Order of two Bloch levels at Γ in a tetragonal lattice with space group P4₂nm

A particle in the infinite continuum has H = −∇² + V, with

V = −0.1 C₁ − 0.1 C₂ − 0.2 C₃
C₁ = sin 2z
C₂ = cos x sin z + cos y sin z
C₃ = sin x sin y sin z

The coordinates are the phases bᵢ·r of the cell's reciprocal basis, so ∇² = ∂x² + ∂y² + 0.25∂z², with energies in units of ħ²b₁²/2m. Reciprocal vectors G = (h, j, l) have integer entries, and |G|² = h² + j² + 0.25l².

At Bloch vector k = (0, 0, 0), sector A is odd under (x, y, z) → (−x + π, y + π, z + π) and (−y, −x, z). Sector B is odd under (−x + π, y + π, z + π) and (−x, −y, z). Bound their lowest levels, E_A and E_B, and Δ = E_B − E_A.

Bounds and percentage ranges are rounded outwards (lower limits down, upper ones up). Percentages, and bounds on Δ for this V, come from the printed numbers.

Term by term V ≥ −(0.1×1 + 0.1×2 + 0.2×1) = −0.5, and subdividing the cell proves V ≥ v = −0.304.

Sector A has symmetrized waves of kinetic energy 1, 2, 2, …, of which nine are needed.

function | kinetic energy t | mean square
f₁ = cos x − cos y | 1 | 1
f₂ = cos x sin 2z − cos y sin 2z | 2 | 1/2
f₃ = cos 2x cos z − cos 2y cos z | 4.25 | 1/2
f₄ = cos 2x sin z − cos 2y sin z | 4.25 | 1/2
f₅ = cos x cos 4z − cos y cos 4z | 5 | 1/2
f₆ = sin 2x sin y cos z − sin x sin 2y cos z | 5.25 | 1/4
f₇ = sin 2x sin y sin z − sin x sin 2y sin z | 5.25 | 1/4
f₈ = cos 2x cos 3z − cos 2y cos 3z | 6.25 | 1/2
f₉ = sin 2x sin y cos 3z − sin x sin 2y cos 3z | 7.25 | 1/4

C₁f₁ = f₂
C₂f₁ = (1/2) f₄
C₃f₁ = (1/2) f₇
Vf₁ = −0.1 f₂ − 0.05 f₄ − 0.1 f₇
C₁f₂ = (1/2) f₁ − (1/2) f₅
C₂f₂ = (1/4) f₃ − (1/4) f₈
C₃f₂ = (1/4) f₆ − (1/4) f₉
Vf₂ = −0.05 f₁ − 0.025 f₃ + 0.05 f₅ − 0.05 f₆ + 0.025 f₈ + 0.05 f₉

So f₁ has energy θ = 1, and squared couplings (after normalization) w₂ = 0.1²/2 = 0.005, w₄ = 0.05²/2 = 0.00125 and w₇ = 0.1²/4 = 0.0025. Orthogonal to f₁ and f₂, H ≥ t + v ≥ 2 − 0.304 = 1.696. So E = 0.9939 is a lower bound if the Schur complement of H − E on f₁ and f₂ is nonnegative. Each other function lowers that by at most the product of its couplings over t + v − E, which leaves [[a, b], [b, c]], with
a = 0.0061 − 0.00125/2.9521 − 0.0025/3.9521 ≥ 0.00504
c = 0.50305 − 0.0003125/2.9521 − 0.00125/3.7021 − 0.000625/3.9521 − 0.0003125/4.9521 − 0.000625/5.9521 ≥ 0.50228
b = −0.05
As a > 0 and ac ≥ b², E_A ≥ 0.9939. From above, f₁ + u f₂ has energy (1 − 0.1 u + u²)/(1 + 0.5 u²), and u = 0.1 gives E_A ≤ 0.9951.

Sector B starts at t = 1, 1.25, 1.25, …, of which 15 are needed.

function | t | mean square
g₁ = sin y | 1 | 1/2
g₂ = sin x sin z | 1.25 | 1/4
g₃ = sin x cos z | 1.25 | 1/4
g₄ = sin x cos y | 2 | 1/4
g₅ = sin y sin 2z | 2 | 1/4
g₆ = sin y cos 2z | 2 | 1/4
g₇ = cos x sin y sin z | 2.25 | 1/8
g₈ = sin x cos y cos 2z | 3 | 1/8
g₉ = sin x cos 3z | 3.25 | 1/4
g₁₀ = sin 2x | 4 | 1/2
g₁₁ = sin 2y sin z | 4.25 | 1/4
g₁₂ = cos 2x sin y | 5 | 1/4
g₁₃ = sin 2x cos 2z | 5 | 1/4
g₁₄ = sin x cos 2y sin z | 5.25 | 1/8
g₁₅ = cos 2x sin y cos 2z | 6 | 1/8

C₁g₁ = g₅
C₂g₁ = g₇ + (1/2) g₁₁
C₃g₁ = (1/2) g₂ − (1/2) g₁₄
Vg₁ = −0.1 g₂ − 0.1 g₅ − 0.1 g₇ − 0.05 g₁₁ + 0.1 g₁₄
C₁g₂ = (1/2) g₃ − (1/2) g₉
C₂g₂ = (1/2) g₄ − (1/2) g₈ + (1/4) g₁₀ − (1/4) g₁₃
C₃g₂ = (1/4) g₁ − (1/4) g₆ − (1/4) g₁₂ + (1/4) g₁₅
Vg₂ = −0.05 g₁ − 0.05 g₃ − 0.05 g₄ + 0.05 g₆ + 0.05 g₈ + 0.05 g₉ − 0.025 g₁₀ + 0.05 g₁₂ + 0.025 g₁₃ − 0.05 g₁₅

Here θ = 1, and w₂ = 0.1²/2 = 0.005, w₅ = 0.1²/2 = 0.005, w₇ = 0.1²/4 = 0.0025, w₁₁ = 0.05²/2 = 0.00125 and w₁₄ = 0.1²/4 = 0.0025. Keeping g₁ and g₂, with E = 0.934 below 1.25 − 0.304:
a = 0.066 − 0.005/0.762 − 0.0025/1.012 − 0.00125/3.012 − 0.0025/4.012 ≥ 0.0559
c = 0.158 − 0.00125/0.012 − 0.0025/0.762 − 0.000625/1.762 − 0.00125/2.012 − 0.000625/2.762 − 0.0015625/3.762 − 0.000625/4.762 ≥ 0.0488
b = −0.05
As a > 0 and ac ≥ b², E_B ≥ 0.934. From above, g₁ + u g₂ has energy (1 − 0.1 u + 0.625 u²)/(1 + 0.5 u²), and u = 0.37 gives E_B ≤ 0.982.

So far −0.0611 ≤ Δ ≤ −0.0119, which already puts B lower. Now let P project on a sector's n functions of least kinetic energy, listed above or not. Ritz's upper bound ignores the rest. Schur's lower bound keeps the couplings to them, but lowers V to −0.304 among them. Aronszajn's lowers W = V + 0.304 ≥ 0 to WP(PWP)⁻¹PW, and also bounds the second level, which Temple's inequality needs.

sector | n | Ritz (upper) | Schur | Aronszajn | Temple | (upper − best lower)/splitting | time
A | 1 | 1.0000 | 0.9918 | 0.9920 | 0.9874 | 37% | 4 ms
A | 3 | 0.9951 | 0.9939 | 0.9939 | 0.9912 | 5.6% | 4 ms
A | 8 | 0.99464 | 0.99400 | 0.99400 | 0.99213 | 3.0% | 4 ms
A | 19 | 0.99404801 | 0.99404782 | 0.99404782 | 0.99404633 | 0.00088% | 5 ms
B | 1 | 1.000 | 0.894 | 0.906 | no bound | 435% | 4 ms
B | 3 | 0.981 | 0.969 | 0.970 | 0.927 | 51% | 4 ms
B | 8 | 0.9737 | 0.9723 | 0.9723 | 0.9547 | 6.5% | 5 ms
B | 23 | 0.97302 | 0.97241 | 0.97242 | 0.96264 | 2.8% | 6 ms
B | 55 | 0.97245930 | 0.97245909 | 0.97245909 | 0.97245138 | 0.00097% | 12 ms

Hence −0.02158892 ≤ Δ ≤ −0.02158852, and B is lower. Among all the levels at this k (uncertified), E_A is band 8 and E_B is shared by bands 4 and 5.

First-order perturbation theory gives Δ = 0, missing the splitting. Second order gives 1 − 0.005/1 − 0.00125/3.25 − 0.0025/4.25 ≈ 0.9940271 for A, which is provably too low, by 0.095% to 0.097% of |Δ|. For B it gives 1 − 0.005/0.25 − 0.005/1 − 0.0025/1.25 − 0.00125/3.25 − 0.0025/4.25 ≈ 0.9720271, which is provably too low, by about 2.0% of |Δ|.

By Hellmann–Feynman, ⟨C⟩ is a level's slope in that term's amplitude. Every term has mean 0 in f₁ and g₁. The means in the converged states are uncertified, and the last column is proved.

term | mean in state A | in state B | Δ without the term
C₁ | 0.10 | 0.11 | [−0.0210, −0.0209]
C₂ | 0.01 | 0.05 | [−0.0195, −0.0194]
C₃ | 0.01 | 0.19 | [−0.00201, −0.00200]